A Delsarte–Yudin test of 4 mutually unbiased bases in dimension 9 as a ground state of 1/(r² + 2) on ℂP⁸

N = 36 pure states of a system with 9 levels act as classical particles. Unit vectors x and y have the distance r = √(1 − |⟨x,y⟩|²). The energy E sums 1/(r² + 2) over all 630 pairs, and E₀ is its minimum. The candidate is 4 of the 10 mutually unbiased bases that are known to exist here.

Bounds are rounded outwards (lower ones down, upper ones up). Unlike other decimals, differences from a bound (also as percentages) use its printed value.

A vector is orthogonal to the 8 others of its basis, and has squared overlap 1/9 with the 27 in other bases.

With t = |⟨x,y⟩|², a pair has f(t) = 1/(3 − t). The zonal polynomials of ℂP⁸ are P₁ = (9t − 1)/8, P₂ = (55t² − 20t + 1)/36, P₃ = (286t³ − 198t² + 33t − 1)/120, … Decimals are calculated from unrounded values, and then rounded.
t | partners n | f | P₁ | P₂ | P₃
0 | 8 | 1/3 | −1/8 | 1/36 | −1/120
1/9 | 27 | 9/26 | 0 | −11/729 | 56/10935
So E/N = ½ Σ n f = 937/156. The candidate's structure factors S_k = 1 + Σ n P_k are S₁ = 0, S₂ = 22/27, S₃ = 434/405, so it's a 1-design. Any configuration's S_k are sums of squares, and for h = Σ c_k P_k,
2E/N = 36c₀ − h(1) + Σ n (f − h) + Σ_(k≥1) c_k S_k.
A bound needs h ≤ f and c₁, c₂, … ≥ 0.

Interpolating f at its own 0, 1/9, 1/9 gives Newton coefficients 1/3, 3/26, 27/676, and h = 1757/5070 + (622/5577) P₁ + (243/9295) P₂. It proves E₀/N ≥ 5.99575, and misses the candidate by (c₂S₂)/2 ≈ 0.0107.

With S₁ = 0 the 35 partners have the mean t = 3/35, so Jensen's inequality suggests a tangent there. At t = 3/35, f = 35/102 and f′ = 1225/10404, so the tangent is h = 16205/46818 + (2450/23409) P₁. The slack f − h = (1225/10404)(t − 3/35)²/(3 − t) is nonnegative on [0, 1). Hence E₀/N ≥ (36c₀ − h(1))/2 = (36 × 16205/46818 − 2345/5202)/2, and
6.00490 ≤ E₀/N ≤ 6.00642.

These bounds differ by 0.00152, which is 2.6% of the 0.0589 saved over random positions. Of the slack, 76.5% comes from t = 0 and 23.5% from t = 1/9. The candidate is not a ground state: numerical descent reaches a verified E/N ≤ 6.00496, which is below the candidate's E/N by 0.00145, or 95% of the gap. So 6.00490 ≤ E₀/N ≤ 6.00496.